Two strictly correlated electrons in a dot of 16 squares

In the continuous plane, the density ρ is constant on unit squares, listed with their lowest corners: A (1,0) 0.1, B (2,0) 0.1, C (3,0) 0.1, D (4,0) 0.1, E (0,1) 0.1, F (1,1) 0.1, G (2,1) 0.1, H (3,1) 0.1, J (4,1) 0.1, K (0,2) 0.2, L (1,2) 0.1, M (2,2) 0.2, P (4,2) 0.2, Q (1,3) 0.2, R (3,3) 0.1, Y (4,3) 0.1. Pairs at distance d repel with w = 1/d. V is the least mean repulsion of any plan, a joint distribution of the 2 positions with density ρ.

Bounds on V are rounded outwards (lower ones down, upper ones up). Gaps come from the printed numbers.

With ∫rρ = (5.2, 4.1) and ∫r²ρ ≈ 28.33, the mean d² of a pair is at most 2(28.33 − 43.85/2) ≈ 12.8, which would need a fixed centre of mass. As w is falling and convex in d², V ≥ 0.279.

A plan on cell centres becomes a continuous one, with the same distances, when all particles slide together across their cells. This one gives V ≤ 0.323:
probability | cells | d² | repulsion, rounded
0.1 | AM | 5 | 0.447
0.1 | BQ | 10 | 0.316
0.1 | CQ | 13 | 0.277
0.1 | DM | 8 | 0.354
0.1 | ER | 13 | 0.277
0.1 | FP | 10 | 0.316
0.1 | GY | 8 | 0.354
0.1 | HK | 10 | 0.316
0.1 | JL | 10 | 0.316
0.1 | KP | 16 | 0.250

For a lower bound, take any plan and round each coordinate up or down at random, independently and without bias, to a mesh of spacing h. That adds a variance of h²/6 on average, so if w″ ≤ κ the repulsion rises by at most κh²/6 for each pair and axis, or κh²/3 in all. Lowering 1/d to (3c² − d²)/(2c³) for d < c makes κ = 2/c³. Whatever the plan, each cell's weight goes equally to its corners, giving node occupations m. So for any potential u on the nodes, the rounded plan costs at least the mesh bound, Σmu + min(repulsion − Σu), minimized over all their configurations. For h = 1 and c = 3.3, with an optimal u rounded:
y = 0, x = 1, 2, 3, 4, 5: m = 0.025, 0.05, 0.05, 0.05, 0.025; u = 0.035, 0.073, 0.076, 0.042, 0
y = 1, x = 0, 1, 2, 3, 4, 5: m = 0.025, 0.075, 0.1, 0.1, 0.1, 0.05; u = 0.035, 0.089, 0.143, 0.149, 0.095, 0.042
y = 2, x = 0, 1, 2, 3, 4, 5: m = 0.075, 0.125, 0.125, 0.1, 0.1, 0.075; u = 0.043, 0.108, 0.181, 0.167, 0.114, 0.049
y = 3, x = 0, 1, 2, 3, 4, 5: m = 0.05, 0.125, 0.125, 0.075, 0.1, 0.075; u = 0.035, 0.089, 0.143, 0.149, 0.096, 0.042
y = 4, x = 1, 2, 3, 4, 5: m = 0.05, 0.05, 0.025, 0.05, 0.025; u = 0.035, 0.073, 0.076, 0.042, 0
Rounded down, Σmu is 0.1939 and the minimum is 0.0923, with particles at (4, 0) and (2, 3).

Finer meshes, with upper bounds from sliding plans across cells of side h (the best of which stands for V in gap/V), give
h | nodes | c | mesh bound | κh²/3, rounded up | V ≥ | V ≤ | gap/V | time
1 | 28 | 3.3 | 0.286 | 0.019 | 0.267 | 0.323 | 18% | 0.02 s
1/2 | 88 | 3.1 | 0.2956 | 0.0056 | 0.2900 | 0.3063 | 5.4% | 0.02 s
1/3 | 180 | 3 | 0.2980 | 0.0028 | 0.2952 | 0.3048 | 3.2% | 0.05 s
1/4 | 304 | 2.9 | 0.2997 | 0.0018 | 0.2979 | 0.3039 | 2.0% | 0.2 s
1/6 | 648 | 2.9 | 0.3001 | 0.0008 | 0.2993 | 0.3033 | 1.3% | 0.6 s
1/8 | 1120 | 2.8 | 0.30128 | 0.00048 | 0.30080 | 0.30304 | 0.74% | 2 s

Averages over the finest plan (uncertified):
one electron in | its partner's position | distance
A, around (1.5, 0.5) | (3.3, 3.1) | 3.2
B, around (2.5, 0.5) | (2.3, 3.6) | 3.2
C, around (3.5, 0.5) | (1.7, 3.2) | 3.3
D, around (4.5, 0.5) | (2.0, 2.6) | 3.3
E, around (0.5, 1.5) | (3.7, 2.5) | 3.4
F, around (1.5, 1.5) | (4.5, 3.0) | 3.5
G, around (2.5, 1.5) | (2.8, 3.6) | 3.1
H, around (3.5, 1.5) | (0.6, 2.8) | 3.3
J, around (4.5, 1.5) | (1.1, 2.5) | 3.5
K, around (0.5, 2.5) | (3.8, 1.8) | 3.4
L, around (1.5, 2.5) | (4.6, 1.4) | 3.4
M, around (2.5, 2.5) | (2.8, 0.8) | 3.0
P, around (4.5, 2.5) | (1.0, 1.8) | 3.6
Q, around (1.5, 3.5) | (3.2, 0.8) | 3.3
R, around (3.5, 3.5) | (1.8, 0.7) | 3.4
Y, around (4.5, 3.5) | (2.0, 1.5) | 3.3